Bounds from concavity in the Hubbard model with exchange on a chain with hexagons and five sites per cell at n = 1

Spin-½ electrons move on an infinite one-dimensional lattice with sites A, B, C, D and E in each cell. Each cell's bonds, with the far end's cell offset in brackets, are of three types:
  α: A–C, B–D
  β: A–E, B–E
  γ: A–A(1), B–B(1)
Coordination numbers are 4 for A and B, 1 for C and D, and 2 for E.

  H = Σ_bonds [−t T_ij + J S_i·S_j] + Σ_sites (U/2) q_i²,

with T_ij = Σ_σ (c†_iσ c_jσ + h.c.), q_i = n_i − 1 and S_i the spin at i. Here t = 1, J = 2 and U = 10. There is n = 1 electron per site, and e is the ground-state energy per site. What do energy bounds at other values of J prove about w = ⟨∂H/∂J⟩ per site, in any ground state at J = 2?

Bounds on e and w are rounded outwards (lower ones down, upper ones up). Gaps come from the printed numbers.

Here w = 0.4⟨S_i·S_j on α bonds⟩ + 0.4⟨S_i·S_j on β bonds⟩ + 0.4⟨S_i·S_j on γ bonds⟩, averaged over equivalent terms. The ground state at J = 2 is a trial state at any other J, so e(J) ≤ e(2) + (J − 2)w. A lower bound at a larger J therefore limits w from below, and one at a smaller J from above.

Lower bounds come from Anderson's argument. In a symmetry-averaged state equivalent terms have equal means, so one cell of H has the same mean as any cluster operator h with the same total coefficient for each type of term. That mean is at least the lowest level of h over all particle numbers. The equivalent sites are A ~ B and C ~ D. The coefficients are optimized on the sites A0 C0 E0 A1, and then on A0 A1 C1 E1 A2 C2 E2 A3, there with T_ij and S_i·S_j allowed on further pairs, in 5 s a point. Sites are named by position, so B1 is site B of cell 1. Upper bounds are from matrix-product states of bond dimension up to 56. The gap between the two is given relative to the energy that the upper bound gains over uncorrelated sites, filled at random so as to minimize just the on-site terms. These have energy 0.

At J = 2, with sites numbered from 1 as listed, the coefficients on four sites round to
  h = −2 T_12 − 2 T_13 − 2 T_14 + 4 S_1·S_2 + 4 S_1·S_3 + 4 S_1·S_4 + 11.28 q_1² − 1.28 q_4² + 10 q_2² + 5 q_3².
With 0, 1, 2, … electrons the lowest levels are about 25.00, 11.74, −0.64, −6.583, −6.579, −6.583, −0.64, 11.74, 25.00. The proved minimum gives e ≥ −6.5833/5 ≥ −1.317. A separate certificate, not shown, has less rounded coefficients, and its own minimum over all particle numbers gives −1.316.

At J = 4, the coefficients on four sites round to
  h = −2 T_12 − 2 T_13 − 2 T_14 + 8 S_1·S_2 + 8 S_1·S_3 + 8 S_1·S_4 + 12.18 q_1² − 2.18 q_4² + 10 q_2² + 5 q_3².
The levels are about 25.00, 11.10, −4.27, −11.232, −11.236, −11.232, −4.27, 11.10, 25.00. The proved minimum gives e ≥ −11.2357/5 ≥ −2.248.

The table's other lower bounds, including all those on 8 sites, come from separate certificates that are not shown. Unless stated otherwise, what follows uses the better lower bound in each row.
J | lower bound, 4 sites | lower bound, 8 sites | upper bound | gap
0 | −0.446 | −0.337 | – | –
0.5 | −0.652 | −0.542 | – | –
1 | −0.868 | −0.753 | −0.685 | 9.9%
1.5 | −1.090 | −0.968 | – | –
2 | −1.316 | −1.185 | −1.096 | 8.1%
3 | −1.778 | −1.625 | – | –
4 | −2.248 | −2.071 | −1.935 | 7.0%
6 | −3.204 | −2.975 | – | –
8 | −4.173 | −3.888 | – | –

The chords from J = 2 are:
  to 0: w ≤ (−1.096 + 0.337)/2 ≤ −0.379
  to 0.5: w ≤ (−1.096 + 0.542)/1.5 ≤ −0.369
  to 1: w ≤ (−1.096 + 0.753) ≤ −0.343
  to 1.5: w ≤ (−1.096 + 0.968)/0.5 ≤ −0.256
  to 3: w ≥ (−1.625 + 1.096) ≥ −0.529
  to 4: w ≥ (−2.071 + 1.096)/2 ≥ −0.488
  to 6: w ≥ (−2.975 + 1.096)/4 ≥ −0.470
  to 8: w ≥ (−3.888 + 1.096)/6 ≥ −0.466
So −0.466 ≤ w ≤ −0.379, from J = 8 and 0. The trial state has −0.415 (uncertified). With four sites the range is −0.513 to −0.325. The short chord to 3 is not the best, and over so small a step the gap 0.089 amounts to 0.089 in w.

At J = 1 the best chords go to 8 and 0: w ≥ (−3.888 + 0.685)/7 ≥ −0.458 and w ≤ (−0.685 + 0.337) ≤ −0.348, against −0.407 in the trial state.
At J = 4 the best chords go to 8 and 0: w ≥ (−3.888 + 1.935)/4 ≥ −0.489 and w ≤ (−1.935 + 0.337)/4 ≤ −0.399, against −0.423 in the trial state.
These two ranges overlap, so they do not prove that w changes at all. Concavity also fills in the table: e(2.5) is at least the average of −1.185 and −1.625, so at least −1.405, and at most −1.096 + 0.5 × (−0.379) ≤ −1.285.